The vertical singlet–triplet gap of GeN⁻, by partitioning

GeN⁻ has a bond of 1.68 Å, with z pointing from Ge to N. Ĥ is the Coulomb Hamiltonian of 10 electrons (30 more are frozen) in 8 orbitals: 8σ² 9σ² 10σ² 4π⁴ of Hartree–Fock (RHF) in aug-cc-pVDZ, and the 3 virtual combinations closest to the STO-3G space. Its rounded integrals define a finite-basis problem, not the continuum one. Energies are in mEh, with totals counted from E(RHF) = −2129.731 Eh. The Fock levels are 8σ −762 (72% on N), 9σ −319 (58% on Ge), 10σ −146 (52% on Ge), 4π −115 (62% on N), 5π 407 (63% on Ge) and 11σ 724 (64% on Ge). Percentages are uncertified weights of orbitals on atoms and, below, of vectors in excitations i → a of the RHF determinant (only the largest are listed). The active orbitals are then relaxed to minimize the mean energy of the two states below (CASSCF), and keep their names.

Bound G = E(triplet) − E(singlet) between the lowest states of each spin in these orbitals (labels in C₂v), from growing sets of perturbatively selected configurations. Bounds are rounded outwards. Widths are taken from the printed bounds; other table entries, intermediate steps and diagnostics use unrounded values.

As an exception, the bounds on G come from the printed bounds on the two energies. The Ritz bound U is rounded up.

Each set starts from the heaviest configuration in its spin's lowest state, as found by an untimed diagonalization. The kept configurations give a Ritz bound U, with residual r. Replacing Ĥ's block among the others by anything smaller gives a lower bound, as a small Schur complement. Two choices are a flat floor q, and a scaled diagonal U + κ(D − U), with D each configuration's mean energy. The best q and κ are found from that whole block, and proved by Cholesky factorizations. For small r, the scaled bound is usually about U − e₂/κ, where e₂ = Σr²/(D − U) is the second-order correction.

The singlet (328 ¹A₁ states) starts from RHF's occupations. Its largest second-order terms are 159 (4π² → 5π²), 58.4 (10σ 4π → 5π 11σ) and 14.9 (8σ 4π → 5π 11σ). With a residual norm of 416.06 and q = 64, the flat bound is 36.51 − √(27.49² + 416.06²) ≈ −380.5.
kept | ms | U | ‖r‖ | q | flat bound | e₂ | κ | scaled bound | state that limits κ
1 | 22 | 9.1 | 416 | 64 | −380.5 | 268 | 0.15 | −352.7 | 90% 4π → 5π
4 | 21 | −54.7 | 300 | 67 | −319.3 | 91.9 | 0.28 | −258.1 | 89% 4π → 5π
12 | 21 | −95.4 | 225 | 214 | −233.3 | 36.6 | 0.53 | −161.9 | 56% 10σ² → 5π²
33 | 23 | −118.7 | 135 | 306 | −185.5 | 10.8 | 0.61 | −138.4 | 62% 4π³ → 5π³
73 | 26 | −126.3 | 78.1 | 511 | −137.9 | 3.10 | 0.67 | −131.5 | 9.9% 10σ² 4π → 5π³
148 | 39 | −128.71 | 34.4 | 609 | −130.57 | 0.554 | 0.71 | −129.56 | 40% 10σ² 4π → 5π³
With 73 kept, the scaled bound is 2.2 under the uncertified −129.271, and the flat one 8.6.

The triplet (360 ³A₁ states) starts from 4π → 5π. Left outside is a state that is 91% 4π → 5π, too low for a useful κ. With a residual norm of 297.10 and q = 24, the flat bound is 41.91 − √(17.91² + 297.10²) ≈ −255.8.
kept | ms | U | ‖r‖ | q | flat bound | e₂ | κ | scaled bound | state that limits κ
1 | 12 | 59.9 | 297 | 24 | −255.8 | – | – | – | 91% 4π → 5π
12 | 25 | 10.2 | 196 | 169 | −129.2 | 31.4 | 0.43 | −58.9 | 93% 4π² → 5π²
13 | 25 | 6.8 | 194 | 170 | −124.3 | 29.0 | 0.44 | −53.1 | 93% 4π² → 5π²
38 | 26 | −4.7 | 153 | 308 | −71.2 | 16.5 | 0.57 | −33.7 | 49% 10σ → 11σ
80 | 31 | −18.5 | 70.8 | 320 | −41.4 | 2.92 | 0.62 | −24.1 | 39% 9σ 10σ → 5π²
163 | 49 | −21.24 | 30.5 | 435 | −23.66 | 0.489 | 0.69 | −22.00 | 31% 9σ 10σ → 5π²
With 80 kept, the scaled bound is 2.4 under the uncertified −21.744, and the flat one 20. Plain U − e₂ is no bound: with 12 kept it gives −21.2, above that −21.744. Ignoring the signs outside the kept 80, as Gershgorin's discs do, would cut κ from 0.62 to −0.03.

Factorizations show that no other symmetry of either spin in this space falls below its bound. Row by row, with the better lower bound, G lies in [−264.9, 412.6], [−4.2, 268.3], [42.3, 168.7], [85.0, 133.7], [102.2, 113.0] and [106.71, 108.32]. The last is [2.903, 2.948] eV, with a width of 1.5% of the uncertified |G| = 107.5 mEh. In this space the singlet is lower, as row 3 is the first to show.

Varying Ge–N, with new orbitals and about 45% kept:
Ge–N | singlet | energy | triplet | energy | G
1.50 Å | ¹A₁, 90% RHF's occupations | [−79.41, −78.91] | ³A₁, 94% 4π → 5π | [58.25, 58.63] | [137.16, 138.04]
1.68 Å | ¹A₁, 86% RHF's occupations | [−129.56, −128.71] | ³A₁, 92% 4π → 5π | [−22.00, −21.24] | [106.71, 108.32]
2.00 Å | ¹A₁, 78% RHF's occupations | [−105.7, −104.2] | ³A₁, 85% 4π → 5π | [−45.4, −44.1] | [58.8, 61.6]
2.30 Å | ¹A₁, 65% RHF's occupations | [−57.6, −56.0] | ³A₁, 76% 4π → 5π | [−27.4, −26.2] | [28.6, 31.4]
2.70 Å | ¹A₁, 39% RHF's occupations | [−13.0, −11.9] | ³A₁, 58% 4π → 5π | [−2.7, −1.4] | [9.2, 11.6]

So G falls at each step from 1.50 Å to 2.70 Å.